Is there a bond in the 4fφ state of CH⁶⁺?

An electron in ℝ³ has H = −½Δ − 6/r_A − 1/r_B in atomic units, with A and B fixed R apart. In ξ = (r_A+r_B)/R and η = (r_B−r_A)/R, the level that becomes 4f in the united atom, 4fφ, has axial angular momentum m = 3, no node in ξ and no node in η. With its energy E(R), does W = E + 6/R have a well, or dip under its limit at infinite R?

Bounds are rounded outwards (lower ones down, upper ones up), with R²E rounded down and distances after "good to" up. The percentage and the limit on t come from the printed numbers, and are rounded down.

At large R, 4fφ becomes A's n = 4 parabolic state with n₁ = 0, n₂ = 0, at −9/8. There W ≈ −9/8 + 5/R + 10/(3R³) (uncertified), which repels at long range through the charges 1 and 5 of the fragments.

With E = −2p²/R², 2r_Ar_B(H−E) is the sum of X = −∂(ξ²−1)∂ + 9/(ξ²−1) + p²(ξ²−1) − 7Rξ on ξ > 1 and Y = −∂(1−η²)∂ + 9/(1−η²) + p²(1−η²) − 5Rη on |η| < 1. X's lowest eigenvalue α and Y's lowest β grow with p and cancel at the level, so 4fφ lies above a trial energy exactly when α + β > 0 there. On Laguerre and Legendre series, X and Y are diagonal plus a sum of squares. Dropping the squares beyond a cut gives exact floors under α and β, and zeroing the coefficients beyond it gives ceilings. At R = 37.1, cuts at N Laguerre and L Legendre terms give:
N | L | W ≥ | W ≤ | above −9/8?
2 | 10 | −2.183 | −0.872 | undecided
2 | 12 | −1.639 | −0.942 | undecided
2 | 14 | −1.197 | −0.975 | undecided
2 | 16 | −1.019 | −0.987 | yes
2 | 18 | −0.994 | −0.989 | yes
2 | 20 | −0.991 | −0.990 | yes

By the virial theorem the product RE falls as R grows, with slope −⟨−½Δ⟩. So a floor under E at R keeps W ≥ −9/8 inwards as far as (RE + 6)/(−9/8). From R = 50:
E(50) ≥ −1.15, so RW ≥ 50×(−1.15) + 6 = −51.5, good to 45.8.
E(45.8) ≥ −1.15, so RW ≥ 45.8×(−1.15) + 6 = −46.67, good to 41.5.
E(41.5) ≥ −1.15, so RW ≥ 41.5×(−1.15) + 6 = −41.725, good to 37.1.
E(37.1) ≥ −1.16, so RW ≥ 37.1×(−1.16) + 6 = −37.036, good to 33.
E(33) ≥ −1.16, so RW ≥ 33×(−1.16) + 6 = −32.28, good to 28.7.
E(28.7) ≥ −1.16, so RW ≥ 28.7×(−1.16) + 6 = −27.292, good to 24.3.
E(24.3) ≥ −1.17, so RW ≥ 24.3×(−1.17) + 6 = −22.431, good to 20.
E(20) ≥ −1.18, so RW ≥ 20×(−1.18) + 6 = −17.6, good to 15.7.
E(15.7) ≥ −1.19, so RW ≥ 15.7×(−1.19) + 6 = −12.683, good to 11.3.
E(11.3) ≥ −1.22, so RW ≥ 11.3×(−1.22) + 6 = −7.786, good to 7.
E(7) ≥ −1.26, so RW ≥ 7×(−1.26) + 6 = −2.82, good to 2.6.
E(2.6) ≥ −1.41, so RW ≥ 2.6×(−1.41) + 6 = 2.334, which isn't negative.
These 12 steps (0.1 s) prove W ≥ −9/8 for all R ≤ 50. They exclude neither a well above −9/8 nor one beyond 50. The 5/R alone would allow steps of 5/(9/8) ≈ 4.44; the first is 4.2, and the shortest but the last 4.1.

As the lowest level of its symmetry, 4fφ also has a concave R²E, since in lengths scaled by R it is the minimum of expectation values that are linear in R. So its chords are floors, and 6 of them (with coefficients shown rounded) do the same work:
0 to 2: R²E from 0 to −5.76, so W ≥ 3.12/R ≥ 1.5600
2 to 5: R²E from −5.76 to −32.61, so W ≥ 12.14/R² − 2.95/R ≥ −0.1044
5 to 10: R²E from −32.61 to −122.21, so W ≥ 56.99/R² − 11.92/R ≥ −0.6233
10 to 20: R²E from −122.21 to −469.85, so W ≥ 225.43/R² − 28.764/R ≥ −0.9176
20 to 30: R²E from −469.85 to −1042.4, so W ≥ 675.25/R² − 51.255/R ≥ −0.9727
30 to 50: R²E from −1042.4 to −2862.44, so W ≥ 1687.66/R² − 85.002/R ≥ −1.0704

At R = 37.1, E ≤ −1.1518 lies at least 0.0268 under −9/8, which is at least 16.5% of the repulsion 6/37.1. Multiplying both charges by t and dividing R by t multiplies E by t² and the repulsion by t³, so 4fφ would dip under its limit for t < 0.165.